Young-diagram inequalities for an SU(4) strip with three sites, five squares and four pentagons per cell

For each n ∈ ℤ, the sites aₙ, bₙ and cₙ have four states (colours), P swaps two sites, and

H = Σₙ [P(aₙ, cₙ) + 2 [P(aₙ, aₙ₊₁) + P(cₙ, cₙ₊₁) + P(aₙ, bₙ₊₁) + P(bₙ, cₙ₊₁) + P(cₙ, aₙ₊₂)]].

Bound the ground-state energy per cell, e, in exact rationals.

Bounds are rounded outwards (lower ones down, upper ones up), but values after ≈ are rounded to the nearest. The gap and percentages come from the printed bounds.

Averaged over n, let x = ⟨P(aₙ, cₙ)⟩, y = ⟨P(aₙ, aₙ₊₁) + P(cₙ, cₙ₊₁)⟩/2, z = ⟨P(aₙ, bₙ₊₁) + P(bₙ, cₙ₊₁)⟩/2 and u = ⟨P(cₙ, aₙ₊₂)⟩, so that e = x + 4y + 4z + 2u. A block here is two groups of sites, with one coupling inside each and one between them. The sum P(A) of all swaps in a group equals Σ(column − row) over the boxes of its Young diagram, which has at most four rows and is written by row lengths. The swaps across are P(A; B) = P(A ∪ B) − P(A) − P(B), and α⊗β → γ gives the diagrams of A, B and A ∪ B. A block's lowest level, averaged over its images under the lattice's symmetries, is a linear inequality on the means, and a linear program combines these.

Single bonds give x ≥ −1, y ≥ −1, z ≥ −1 and u ≥ −1, so e ≥ −1 − 4 − 4 − 2 = −11. Such blocks of three or four gain nothing in x, y, z and u alone.

Blocks of five sites:
- P(a₁, c₂, a₃, b₃; a₂) is least for [211]⊗[1] → [2111], at −5 + 2 = −3, so x + 2y + z ≥ −3 (the last optimum had −4).
- P(c₁, a₂, a₄; c₂, a₃) is least for [21]⊗[11] → [2111], at −5 − 0 + 1 = −4, so x + 3y + 2u ≥ −4 (was −6).
- P(b₁, c₁, c₃, a₄; c₂) is least for [211]⊗[1] → [2111], at −5 + 2 = −3, so 2y + z + u ≥ −3 (was −4).
Then e = (1/3)(x + 2y + z) + (2/3)(x + 3y + 2u) + (2/3)(2y + z + u) + 3z ≥ −1 − 8/3 − 2 − 3 = −26/3 ≈ −8.6667. An optimal point is x = −2/3, y = −2/3, z = −1, u = −2/3.

Blocks of six sites:
- P(c₁, a₂, c₃, a₄; c₂, a₃) is least for [211]⊗[2] → [2211], at −5 + 2 − 1 = −4, tied with [22]⊗[11] → [2211], [22]⊗[2] → [222] and [31]⊗[11] → [3111], so x + 2y + u ≥ −2 (was −8/3).
Then e = (x + 2y + u) + (2y + z + u) + 3z ≥ −2 − 3 − 3 = −8. An optimal point is x = 0, y = −1, z = −1, u = 0.

Bring in the uncoupled p = ⟨P(aₙ, bₙ) + P(bₙ, cₙ)⟩/2, q = ⟨P(cₙ, aₙ₊₃)⟩, r = ⟨P(aₙ, cₙ₊₂)⟩ and t = ⟨P(bₙ, aₙ₊₃) + P(cₙ, bₙ₊₃)⟩/2, which must cancel in the end:
- P(b₁, c₁, b₂, c₃; a₁, c₂) is least for [211]⊗[2] → [2211], at −5 + 2 − 1 = −4, tied with [22]⊗[11] → [2211], [22]⊗[2] → [222] and [31]⊗[11] → [3111], so x + 2y + 2z + 2p + r ≥ −4.
- 2P(a₂, b₂; a₁) − P(a₂, b₂) is least for [11]⊗[1] → [111], at 2(−3 + 1) − (−1) = −3, tied with [2]⊗[1] → [21], so 2y + 2z − p ≥ −3.
- 2P(b₁, c₂, a₃; c₁, a₄) − P(c₁, a₄) is least for [111]⊗[2] → [2111], at 2(−5 + 3 − 1) − 1 = −7, tied with [21]⊗[11] → [2111] and [21]⊗[2] → [221], so 4y + 4u + 2p − q + 2t ≥ −7.
- 2P(b₁, a₄; c₂) − P(b₁, a₄) is least for [11]⊗[1] → [111], at 2(−3 + 1) − (−1) = −3, tied with [2]⊗[1] → [21], so 2z + 2u − t ≥ −3.
- 2P(a₁, c₃; b₂) − P(a₁, c₃) is least for [11]⊗[1] → [111], at 2(−3 + 1) − (−1) = −3, tied with [2]⊗[1] → [21], so 4z − r ≥ −3.
- 2P(b₁, c₁; a₄) − P(b₁, c₁) is least for [11]⊗[1] → [111], at 2(−3 + 1) − (−1) = −3, tied with [2]⊗[1] → [21], so −p + 2q + 2t ≥ −3.
Then e = (13/47)(x + 2y + 2z + 2p + r) + (34/47)(x + 2y + u) + (35/47)(2y + 2z − p) + (6/47)(4y + 4u + 2p − q + 2t) + (4/47)z + (18/47)(2z + 2u − t) + (13/47)(4z − r) + (3/47)(−p + 2q + 2t) ≥ −52/47 − 68/47 − 105/47 − 42/47 − 4/47 − 54/47 − 39/47 − 9/47 = −373/47 ≈ −7.9362. An optimal point is x = −3/47, y = −23/47, z = −1, u = −45/47, p = 1/47, q = −27/47, r = −1, t = −43/47.

All two-group blocks of up to six among nine consecutive sites (ordered a₁, b₁, c₁, a₂, …), with 16 unknowns, give e ≥ −7.7281 from 15 inequalities, a separate certificate that is not printed. The uncoupled p, q, r and t were picked with hindsight, by trying subsets of the means in this program's certificate.

From above, take products of antisymmetrized blocks. A swap is −1 inside one, and between blocks its mean is the chance of equal colours. Periods of 1, 2, 3 and 4 cells were searched.
- Single sites, repeated every two cells: give colour 1 to a₁, b₁, colour 2 to c₁, a₂ and colour 3 to b₂, c₂. Then x = 0, y = 0, z = 0 and u = 0, so e ≤ 0.
- Pairs, repeated every two cells: antisymmetrize a₁b₂ in colours {1, 2} and b₁c₂ in colours {1, 2}; give colour 3 to c₁, a₂. Then x = 0, y = 0, z = (−2×1 + 2×0)/4 = −1/2 and u = 0, so e ≤ −2.
- Up to four sites, repeated every four cells: antisymmetrize a₁c₁a₂c₂ in a singlet, b₂b₃c₃c₄ in a singlet and a₃a₄b₄b₅ in a singlet. Then x = (−2×1 + 2×1/4)/4 = −3/8, y = (−4×1 + 4×1/4)/8 = −3/8, z = (4×1/4 − 4×1)/8 = −3/8 and u = 1/4, so e ≤ −23/8 = −2.875.

Numerically, weighted clusters of 8 sites certify e ≥ −7.909 (0.4 s for the best cluster tried), and a matrix-product state of bond dimension 32 certifies e ≤ −4.110 (26 s). The gap between the rational bounds −7.7281 (from all two-group blocks) and −23/8 is 4.85, about 71% of the best upper bound's depth below the infinite-temperature energy of 2.75.

The matrix-product state has x = −0.080, y = −0.347, z = −0.583, u = −0.155, p = 0.110, q = 0.224, r = 0.099 and t = 0.286 (uncertified).

With coupling J on the y, z and u bonds, e = x + 2Jy + 2Jz + Ju. Leaving out the uncoupled pairs, the inequalities above give:

J | optimal x, y, z, u | e ≥
0 to 1 | −1, 0, −1, −1 | −1 − 3J
1 to 4 | 0, −1, −1, 0 | −4J